# Selected configuration interaction with a rigorous bound on everything left out: 4 electrons in 4 orbitals of the guanidinium ion with its C–N4 bond stretched to 2.35 Å

The guanidinium ion (CH₆N₃⁺, SMILES NC(N)=[NH2+], with its heavy atoms numbered from the left), with its C–N4 bond stretched from 1.33 to 2.35 Å. Bond lengths in Å: N1–C, C–N3 1.33. We keep 4 electrons in 4 localized RHF/cc-pVDZ orbitals, and freeze the other 28. Filled in the mean field: 1 = σ(C–N4), 2 = π(N1–C). Empty: 3 = π*(N1–C–N3), 4 = σ*(C–N4). The exchange integrals (pq|pq) listed below are rounded up, to keep the repulsion positive.

H = Σ h_pq E_pq + ½ Σ (pq|rs) (E_pq E_rs − δ_qr E_ps), where E_pq = a†_p↑ a_q↑ + a†_p↓ a_q↓. It is defined by these rounded integrals, in millihartree, with h_pq = h_qp and (pq|rs) = (qp|rs) = (rs|pq). Any others are zero.
h11 = −1738, h22 = −1830, h33 = −1453, h44 = −1397, h14 = −182, h23 = 5
(11|11) = 497, (11|22) = 272, (11|33) = 379, (11|44) = 490, (22|22) = 585, (22|33) = 411, (22|44) = 256, (33|33) = 518, (33|44) = 347, (44|44) = 556
(12|12) = 5, (13|13) = 30, (14|14) = 175, (23|23) = 88, (24|24) = 4, (34|34) = 20
(11|14) = 38, (11|23) = −56, (22|14) = 73, (22|23) = 95, (33|14) = 130, (33|23) = −49, (44|14) = −47, (44|23) = −46
(12|13) = −11, (12|24) = 3, (12|34) = −9, (13|24) = −8, (13|34) = 24, (14|23) = −29, (24|34) = −6

Proved bounds are rounded outwards, and the gaps between them come from the printed numbers. Means, estimates and other approximate numbers below are rounded one at a time, so a list of them can miss its exact total in the last digit, and one that shows as zero may just be small.

Let E be the lowest energy of 4 electrons with total spin 0. Diagonalizing H among a few configurations gives an upper bound, and second-order perturbation theory estimates what the others add. The aim is to turn that estimate into a lower bound, without using any matrix element between two of the others. Write n1 = E_11, T12 = E_12 + E_21 and so on.

## A cheap bound that depends only on the occupations

Let δn = n − (2, 2, 0, 0), and let X_pq be δn_p for p = q and T_pq for p < q. Let W = ½ Σ (pq|rs) X_pq X_rs, summed over p ≤ q and r ≤ s. Then H − W is a one-electron operator, which is h plus the mean field's Hartree potential, less its Hartree energy and the self-interaction ½ Σ (pr|rq) E_pq:
H − W = −5273 − 553.5 δn1 − 457 δn2 − 201 δn3 − 282.5 δn4 + 31 T14 + 68.5 T23
Completing the square on each T in W leaves a screened repulsion between the δn alone. Rounded, with its diagonal lowered until an exact Cholesky factorization shows that W − W′ is a sum of squares, it is
W′ = 229 δn1² + 208 δn2² + 205.5 δn3² + 254 δn4² + 320 δn1 δn2 + 334 δn1 δn3 + 468 δn1 δn4 + 392 δn2 δn3 + 345 δn2 δn4 + 364 δn3 δn4
Squaring a_p ± a_q and its adjoint shows that ±T_pq is at most n_p + n_q, at most 4 − n_p − n_q, and so at most 2. Bound each T in H − W by the first of these if the mean field puts fewer than two electrons in p and q, by the second if it puts more, and otherwise by 2. Then H ≥ M, where
M = −5472 − 553.5 δn1 − 457 δn2 − 201 δn3 − 282.5 δn4 + W′

From here on, write the occupations in a row, and measure energies from that of the mean-field determinant 2200, which is −4976. M is −496 there, so it is a poor bound by itself. But it is positive for most occupations, and only five of the 19 ways to occupy the orbitals with this spin have M ≤ 0:
2200: −496, 2110: −218.5, 2101: −204.5, 1210: −43, 1201: −210

## Completing the square on the coupling

Let P project on some chosen occupations, with all their spin couplings, and Q on the rest. Take an energy L below the M of all the rest, and let D = Q (M − L) Q and C = Q H P. Then
H − L = (D + C)† D⁻¹ (D + C) + Q (H − M) Q + [P (H − L) P − C† D⁻¹ C].
The first two terms are nonnegative, so E ≥ L whenever the small matrix in brackets is. That matrix is second-order perturbation theory, with M in its denominators in place of the true energies. In each round below, the matrix in brackets was checked to be positive in exact arithmetic, and the upper bound, which is the lowest eigenvalue of PHP rounded up, was checked too. We stop if the two bounds differ by less than 1 millihartree plus 12% of the upper bound's size. Start with P as the occupations just listed.

## Round 1

P has five states. The upper bound is 0.0, and the highest L that works is −174.7. The lowest eigenvector x of the matrix in brackets has its main weights of about 0.95 on 2200, 0.04 on 2110 and 0.02 on 1201.
For the main occupations outside P, the table shows the length v of the part of Hx that has them, the mean energy H̄ of that part, and how much it lowers the energy of x in perturbation theory and in the bound. The table has up to ten of them, those for which its last column is largest.

| occupations | v | H̄ | M | v²/(H̄ − L) | v²/(M − L) |
| --- | --- | --- | --- | --- | --- |
| 2020 | 124.1 | 1065 | 102 | 12.4 | 55.7 |
| 2002 | 6.1 | 1369 | 321 | 0.0 | 0.1 |
| 1111 | 64.8 | 901 | 72.5 | 3.9 | 17.0 |
| 1021 | 2.6 | 1520 | 398 | 0.0 | 0.0 |
| 0220 | 21.7 | 981 | 611 | 0.4 | 0.6 |
| 0202 | 186.8 | 679 | 106 | 40.9 | 124.3 |
| 0112 | 26.0 | 1136 | 393.5 | 0.5 | 1.2 |

Summed over everything outside P, with unrounded values, the energy of x is lowered by about 58.1 in perturbation theory and by 198.8 in the bound.
In the table, the difference is largest for 2020 and 0202, so move those into P.

## Round 2

P has seven states. The upper bound is −51.0, and the highest L that works is −66.7. The lowest eigenvector x of the matrix in brackets has its main weights of about 0.93 on 2200 and 0.05 on 0202.

| occupations | v | H̄ | M | v²/(H̄ − L) | v²/(M − L) |
| --- | --- | --- | --- | --- | --- |
| 2002 | 1.9 | 1369 | 321 | 0.0 | 0.0 |
| 1111 | 43.9 | 835 | 72.5 | 2.1 | 13.8 |
| 1021 | 12.9 | 1520 | 398 | 0.1 | 0.4 |
| 0220 | 20.5 | 981 | 611 | 0.4 | 0.6 |
| 0112 | 16.2 | 1136 | 393.5 | 0.2 | 0.6 |
| 0022 | 35.7 | 1698 | 724 | 0.7 | 1.6 |

Summed over everything outside P, with unrounded values, the energy of x is lowered by about 3.6 in perturbation theory and by 17.1 in the bound.
In the table, the difference is largest for 1111, so move that into P.

## Round 3

P has nine states. The upper bound is −53.0, and the highest L that works is −57.4. The lowest eigenvector x of the matrix in brackets has its main weights of about 0.92 on 2200 and 0.06 on 0202.

Summed over everything outside P, with unrounded values, the energy of x is lowered by about 2.0 in perturbation theory and by 4.9 in the bound.
The two bounds are now close, so stop here.

## Result

So −5033.4 ≤ E ≤ −5029.0 is proved for this Hamiltonian. The window is 4.4 millihartree wide, against the 53 by which the upper bound lies below the mean-field determinant. Diagonalizing in floating point gives E ≈ −5030.9, which isn't part of the proof.

# The same method for 7 electrons in 6 orbitals of NC···Cl···SCH₃ with Cl 2.98 Å from C2 and 2.17 Å from S

The reacting complex NC···Cl···SCH₃, with Cl 2.98 Å from C2 and 2.17 Å from S, in a straight line. Its heavy atoms lie in the xy plane. Bond lengths in Å: C2–N 1.14. We keep 7 electrons in 6 localized ROHF/6-31G* orbitals of the doublet, and freeze the other 48. Filled in the mean field: 1 = σ(Cl–S), 2 = πz(C2–N), 3 = p(Cl). Half filled: 4 = sp(C2). Empty: 5 = σ*(Cl–S), 6 = πz*(C2–N). The exchange integrals (pq|pq) listed below are rounded up, to keep the repulsion positive.

H = Σ h_pq E_pq + ½ Σ (pq|rs) (E_pq E_rs − δ_qr E_ps), where E_pq = a†_p↑ a_q↑ + a†_p↓ a_q↓. It is defined by these rounded integrals, in units of 5 millihartree, with h_pq = h_qp and (pq|rs) = (qp|rs) = (rs|pq). Any others are zero.
h11 = −481, h22 = −400, h33 = −457, h44 = −440, h55 = −340, h66 = −329, h13 = 1, h14 = 6, h15 = −64, h26 = −26, h35 = −2, h45 = −7
(11|11) = 104, (11|22) = 25, (11|33) = 82, (11|44) = 33, (11|55) = 85, (11|66) = 26, (22|22) = 108, (22|33) = 29, (22|44) = 86, (22|55) = 23, (22|66) = 107, (33|33) = 105, (33|44) = 39, (33|55) = 67, (33|66) = 30, (44|44) = 130, (44|55) = 31, (44|66) = 96, (55|55) = 83, (55|66) = 24, (66|66) = 111
(13|13) = 6, (14|14) = 2, (15|15) = 23, (16|16) = 1, (24|24) = 5, (26|26) = 31, (35|35) = 3, (45|45) = 1, (46|46) = 10, (56|56) = 1
(11|14) = 5, (11|15) = 8, (11|26) = 3, (11|45) = −2, (22|14) = −4, (22|15) = 4, (22|26) = −8, (22|45) = 4, (33|14) = 2, (33|15) = 22, (33|26) = 4, (33|35) = 1, (44|14) = −7, (44|15) = 7, (44|26) = 21, (44|45) = 7, (55|14) = 4, (55|15) = −3, (55|26) = 3, (55|45) = −3, (66|14) = −5, (66|15) = 5, (66|26) = −4, (66|45) = 5
(13|35) = 3, (14|15) = −1, (14|26) = −1, (14|45) = −1, (15|26) = 1, (15|45) = 2, (16|46) = −1, (24|46) = 5, (26|45) = 2, (46|56) = 1

Let E be the lowest energy of 7 electrons with total spin 1/2.

## A cheap bound that depends only on the occupations

Let δn = n − (2, 2, 2, 1, 0, 0), and let X_pq be δn_p for p = q and T_pq for p < q. Let W = ½ Σ (pq|rs) X_pq X_rs, summed over p ≤ q and r ≤ s. Then H − W is a one-electron operator, which is h plus the mean field's Hartree potential, less its Hartree energy and the self-interaction ½ Σ (pr|rq) E_pq:
H − W = −2025 − 94 δn1 − 62 δn2 − 43 δn3 − 68 δn4 − 14.5 δn5 + 16 δn6 + T13 + 5.5 T14 + 7.5 T15 − 3.5 T26 − 0.5 T35 + 2 T45
Completing the square on each T in W leaves a screened repulsion between the δn alone. Rounded, with its diagonal lowered until an exact Cholesky factorization shows that W − W′ is a sum of squares, it is
W′ = 42 δn1² + 39.5 δn2² + 37.5 δn3² + 38 δn4² + 34.5 δn5² + 37.5 δn6² + 39 δn1 δn2 + 64 δn1 δn3 + 49 δn1 δn4 + 73 δn1 δn5 + 42 δn1 δn6 + 38 δn2 δn3 + 60 δn2 δn4 + 41 δn2 δn5 + 76 δn2 δn6 + 45 δn3 δn4 + 61 δn3 δn5 + 39 δn3 δn6 + 51 δn4 δn5 + 62 δn4 δn6 + 45 δn5 δn6
Squaring a_p ± a_q and its adjoint shows that ±T_pq is at most n_p + n_q, at most 4 − n_p − n_q, and so at most 2. Bound each T in H − W by the first of these if the mean field puts fewer than two electrons in p and q, by the second if it puts more, and otherwise by 2. Then H ≥ M, where
M = −2055.5 − 87.5 δn1 − 62 δn2 − 42 δn3 − 64.5 δn4 − 16.5 δn5 + 16 δn6 + W′

From here on, write the occupations in a row, and measure energies from that of the mean-field determinant 222100, which is −1958. M is −97.5 there, so it is a poor bound by itself. But it is positive for most occupations, and only 17 of the 126 ways to occupy the orbitals with this spin have M ≤ 0:
222100: −97.5, 222010: −28, 222001: −3.5, 221200: −89.5, 221110: −61, 221101: −3.5, 220210: −33, 220120: −2.5, 212200: −82.5, 212110: −19, 212101: −18.5, 211210: −43, 211201: −9.5, 122200: −43.5, 122110: −23, 121210: −10, 112210: −8

## Completing the square on the coupling

In each round below, the matrix in brackets was checked to be positive in exact arithmetic, and the upper bound, which is the lowest eigenvalue of PHP rounded up, was checked too. Start with P as the occupations just listed.

## Round 1

P has 26 states. The upper bound is −0.77, and the highest L that works is −20.96. The lowest eigenvector x of the matrix in brackets has its main weights of about 0.02 on 222001 and 0.98 on 212200.
So L is now limited by a state that is unlike the mean field. What lowers it most is its coupling to 202201, whose M is 22.46 above L.

| occupations | v | H̄ | M | v²/(H̄ − L) | v²/(M − L) |
| --- | --- | --- | --- | --- | --- |
| 212020 | 0.68 | 320.0 | 87.5 | 0.00 | 0.00 |
| 212002 | 12.89 | 173.0 | 72.5 | 0.86 | 1.78 |
| 210220 | 3.11 | 160.0 | 18.5 | 0.05 | 0.25 |
| 202201 | 25.38 | 105.0 | 1.5 | 5.11 | 28.68 |
| 202111 | 2.95 | 176.0 | 67 | 0.04 | 0.10 |
| 112120 | 2.66 | 184.5 | 49.5 | 0.03 | 0.10 |
| 112102 | 1.62 | 254.5 | 118.5 | 0.01 | 0.02 |
| 022021 | 2.82 | 291.0 | 154.5 | 0.03 | 0.05 |
| 012220 | 23.26 | 213.0 | 73.5 | 2.31 | 5.73 |
| 012202 | 0.99 | 500.0 | 226.5 | 0.00 | 0.00 |

Summed over everything outside P, with unrounded values, the energy of x is lowered by about 8.46 in perturbation theory and by 36.73 in the bound.
In the table, the difference is largest for 202201, so move that into P.

## Round 2

P has 27 states. The upper bound is −0.77, and the highest L that works is −19.99. The lowest eigenvector x of the matrix in brackets has its main weights of about 0.98 on 222100.

| occupations | v | H̄ | M | v²/(H̄ − L) | v²/(M − L) |
| --- | --- | --- | --- | --- | --- |
| 212011 | 2.46 | 219.5 | 53 | 0.03 | 0.08 |
| 202102 | 31.52 | 166.0 | 62.5 | 5.34 | 12.04 |
| 122020 | 1.92 | 204.0 | 40.5 | 0.02 | 0.06 |
| 121120 | 0.93 | 155.8 | 12.5 | 0.00 | 0.03 |
| 112201 | 1.53 | 222.5 | 34.5 | 0.01 | 0.04 |
| 112111 | 2.21 | 219.6 | 57 | 0.02 | 0.06 |
| 102112 | 1.30 | 274.9 | 139 | 0.01 | 0.01 |
| 022210 | 0.99 | 211.0 | 44 | 0.00 | 0.02 |
| 022120 | 23.42 | 196.0 | 58.5 | 2.54 | 6.99 |
| 012121 | 2.51 | 261.4 | 139.5 | 0.02 | 0.04 |

Summed over everything outside P, with unrounded values, the energy of x is lowered by about 8.00 in perturbation theory and by 19.40 in the bound.
In the table, the difference is largest for 202102 and 022120, so move those into P.

## Round 3

P has 29 states. The upper bound is −9.02, and the highest L that works is −9.76. The lowest eigenvector x of the matrix in brackets has its main weights of about 0.94 on 222100 and 0.03 on 202102.

Summed over everything outside P, with unrounded values, the energy of x is lowered by about 0.36 in perturbation theory and by 0.96 in the bound.
The two bounds are now close, so stop here.

## Result

So −1967.76 ≤ E ≤ −1967.02 is proved for this Hamiltonian. The window is 0.74 wide (about 3.7 millihartree), against the 9.02 by which the upper bound lies below the mean-field determinant. Diagonalizing in floating point gives E ≈ −1967.33, which isn't part of the proof.

# The same method for 6 electrons in 6 orbitals of ketene with its C1–H4 and C1–H5 bonds stretched to 1.25 Å

Ketene (C₂H₂O, SMILES C=C=O, with its heavy atoms numbered from the left), with its C1–H4 and C1–H5 bonds stretched from 1.07 to 1.25 Å. Bond lengths in Å: C1–C2 1.29; C2–O 1.16. We keep 6 electrons in 6 localized RHF/def2-SVP orbitals, and freeze the other 16. Filled in the mean field: 1 = σ(C1–H4), 2 = σ(C1–H5), 3 = π(C1–C2). Empty: 4 = π*(C1–C2–O), 5 = σ*(C1–H4), 6 = σ*(C1–H5). The exchange integrals (pq|pq) listed below are rounded up, to keep the repulsion positive.

H = Σ h_pq E_pq + ½ Σ (pq|rs) (E_pq E_rs − δ_qr E_ps), where E_pq = a†_p↑ a_q↑ + a†_p↓ a_q↓. It is defined by these rounded integrals, in millihartree, with h_pq = h_qp and (pq|rs) = (qp|rs) = (rs|pq). Any others are zero.
h11 = −2754, h22 = −2754, h33 = −2429, h44 = −1833, h55 = −2075, h66 = −2075, h12 = −110, h15 = −346, h16 = −18, h25 = −18, h26 = −346, h34 = −340, h56 = −7
(11|11) = 626, (11|22) = 370, (11|33) = 391, (11|44) = 346, (11|55) = 597, (11|66) = 376, (22|22) = 626, (22|33) = 391, (22|44) = 346, (22|55) = 376, (22|66) = 597, (33|33) = 478, (33|44) = 450, (33|55) = 385, (33|66) = 385, (44|44) = 500, (44|55) = 340, (44|66) = 340, (55|55) = 620, (55|66) = 383, (66|66) = 620
(12|12) = 16, (13|13) = 22, (14|14) = 17, (15|15) = 153, (16|16) = 18, (23|23) = 22, (24|24) = 17, (25|25) = 18, (26|26) = 153, (34|34) = 118, (35|35) = 15, (36|36) = 15, (45|45) = 13, (46|46) = 13, (56|56) = 19
(11|12) = 19, (11|15) = 12, (11|16) = −3, (11|25) = 25, (11|26) = 93, (11|34) = 88, (11|56) = 2, (22|12) = 19, (22|15) = 93, (22|16) = 25, (22|25) = −3, (22|26) = 12, (22|34) = 88, (22|56) = 2, (33|12) = 2, (33|15) = 89, (33|16) = −6, (33|25) = −6, (33|26) = 89, (33|34) = 23, (33|56) = −17, (44|15) = 77, (44|16) = −5, (44|25) = −5, (44|26) = 77, (44|34) = −43, (44|56) = −14, (55|12) = 15, (55|15) = −10, (55|16) = −3, (55|25) = 21, (55|26) = 98, (55|34) = 91, (55|56) = −1, (66|12) = 15, (66|15) = 98, (66|16) = 21, (66|25) = −3, (66|26) = −10, (66|34) = 91, (66|56) = −1
(12|15) = 10, (12|16) = 14, (12|25) = 14, (12|26) = 10, (12|34) = 16, (12|56) = 13, (13|14) = 17, (13|23) = 8, (13|24) = 10, (13|35) = 15, (13|36) = 5, (13|45) = 14, (13|46) = 7, (14|23) = 10, (14|24) = 9, (14|35) = 13, (14|36) = 6, (14|45) = 13, (14|46) = 8, (15|16) = 5, (15|25) = −4, (15|26) = 41, (15|34) = 34, (15|56) = −7, (16|25) = 11, (16|26) = −4, (16|34) = 9, (16|56) = 15, (23|24) = 17, (23|35) = 5, (23|36) = 15, (23|45) = 7, (23|46) = 14, (24|35) = 6, (24|36) = 13, (24|45) = 8, (24|46) = 13, (25|26) = 5, (25|34) = 9, (25|56) = 15, (26|34) = 34, (26|56) = −7, (34|56) = 5, (35|36) = 4, (35|45) = 13, (35|46) = 5, (36|45) = 5, (36|46) = 13, (45|46) = 6

Let E be the lowest energy of 6 electrons with total spin 0.

## A cheap bound that depends only on the occupations

Let δn = n − (2, 2, 2, 0, 0, 0), and let X_pq be δn_p for p = q and T_pq for p < q. Let W = ½ Σ (pq|rs) X_pq X_rs, summed over p ≤ q and r ≤ s. Then H − W is a one-electron operator, which is h plus the mean field's Hartree potential, less its Hartree energy and the self-interaction ½ Σ (pr|rq) E_pq:
H − W = −10180 − 406 δn1 − 406 δn2 − 244 δn3 + 112 δn4 + 222 δn5 + 222 δn6 − 53.5 T12 + 12.5 T15 − 3 T16 − 3 T25 + 12.5 T26 + 38 T34 − 42 T56
Completing the square on each T in W leaves a screened repulsion between the δn alone. Rounded, with its diagonal lowered until an exact Cholesky factorization shows that W − W′ is a sum of squares, it is
W′ = 238.5 δn1² + 238.5 δn2² + 192 δn3² + 192.5 δn4² + 229.5 δn5² + 229.5 δn6² + 354 δn1 δn2 + 344 δn1 δn3 + 344 δn1 δn4 + 448 δn1 δn5 + 358 δn1 δn6 + 344 δn2 δn3 + 344 δn2 δn4 + 358 δn2 δn5 + 448 δn2 δn6 + 367 δn3 δn4 + 341 δn3 δn5 + 341 δn3 δn6 + 345 δn4 δn5 + 345 δn4 δn6 + 364 δn5 δn6
Squaring a_p ± a_q and its adjoint shows that ±T_pq is at most n_p + n_q, at most 4 − n_p − n_q, and so at most 2. Bound each T in H − W by the first of these if the mean field puts fewer than two electrons in p and q, by the second if it puts more, and otherwise by 2. Then H ≥ M, where
M = −10318 − 352.5 δn1 − 352.5 δn2 − 244 δn3 + 112 δn4 + 180 δn5 + 180 δn6 + W′

From here on, write the occupations in a row, and measure energies from that of the mean-field determinant 222000, which is −9656. M is −662 there, so it is a poor bound by itself. But it is positive for most occupations, and only ten of the 141 ways to occupy the orbitals with this spin have M ≤ 0:
222000: −662, 221100: −288.5, 221010: −157.5, 221001: −157.5, 212100: −110.5, 212010: −19.5, 212001: −109.5, 122100: −110.5, 122010: −109.5, 122001: −19.5

## Completing the square on the coupling

In each round below, the matrix in brackets was checked to be positive in exact arithmetic, and the upper bound, which is the lowest eigenvalue of PHP rounded up, was checked too. Start with P as the occupations just listed.

## Round 1

P has ten states. The upper bound is 0.0, and the highest L that works is −156.5. The lowest eigenvector x of the matrix in brackets has its main weights of about 0.99 on 222000.

| occupations | v | H̄ | M | v²/(H̄ − L) | v²/(M − L) |
| --- | --- | --- | --- | --- | --- |
| 220200 | 124.7 | 874 | 120 | 15.1 | 56.2 |
| 211110 | 15.5 | 1189 | 358 | 0.2 | 0.5 |
| 211101 | 60.4 | 1257 | 268 | 2.6 | 8.6 |
| 202200 | 18.6 | 1662 | 615 | 0.2 | 0.4 |
| 202002 | 152.9 | 1362 | 483 | 15.4 | 36.6 |
| 121110 | 60.4 | 1257 | 268 | 2.6 | 8.6 |
| 121101 | 15.5 | 1189 | 358 | 0.2 | 0.5 |
| 112011 | 73.5 | 1579 | 445 | 3.1 | 9.0 |
| 022200 | 18.6 | 1662 | 615 | 0.2 | 0.4 |
| 022020 | 152.9 | 1362 | 483 | 15.4 | 36.6 |

Summed over everything outside P, with unrounded values, the energy of x is lowered by about 55.8 in perturbation theory and by 159.4 in the bound.
In the table, the difference is largest for 220200, 202002 and 022020, so move those into P.

## Round 2

P has 13 states. The upper bound is −48.6, and the highest L that works is −76.5. The lowest eigenvector x of the matrix in brackets has its main weights of about 0.96 on 222000.

| occupations | v | H̄ | M | v²/(H̄ − L) | v²/(M − L) |
| --- | --- | --- | --- | --- | --- |
| 211110 | 15.5 | 1162 | 358 | 0.2 | 0.6 |
| 211101 | 50.6 | 1183 | 268 | 2.0 | 7.4 |
| 200202 | 30.7 | 2230 | 1281 | 0.4 | 0.7 |
| 121110 | 50.6 | 1183 | 268 | 2.0 | 7.4 |
| 121101 | 15.5 | 1162 | 358 | 0.2 | 0.6 |
| 112020 | 13.9 | 1429 | 540 | 0.1 | 0.3 |
| 112011 | 60.4 | 1534 | 445 | 2.3 | 7.0 |
| 112002 | 13.9 | 1429 | 540 | 0.1 | 0.3 |
| 020220 | 30.7 | 2230 | 1281 | 0.4 | 0.7 |
| 002022 | 31.4 | 2730 | 1636 | 0.4 | 0.6 |

Summed over everything outside P, with unrounded values, the energy of x is lowered by about 9.2 in perturbation theory and by 27.9 in the bound.
In the table, the difference is largest for 211101, 121110 and 112011, so move those into P.

## Round 3

P has 19 states. The upper bound is −54.9, and the highest L that works is −61.9. The lowest eigenvector x of the matrix in brackets has its main weights of about 0.95 on 222000 and 0.02 on 220200.

Summed over everything outside P, with unrounded values, the energy of x is lowered by about 3.4 in perturbation theory and by 7.1 in the bound.
The two bounds are now close, so stop here.

## Result

So −9717.9 ≤ E ≤ −9710.9 is proved for this Hamiltonian. The window is 7.0 millihartree wide, against the 54.9 by which the upper bound lies below the mean-field determinant. Diagonalizing in floating point gives E ≈ −9714.3, which isn't part of the proof.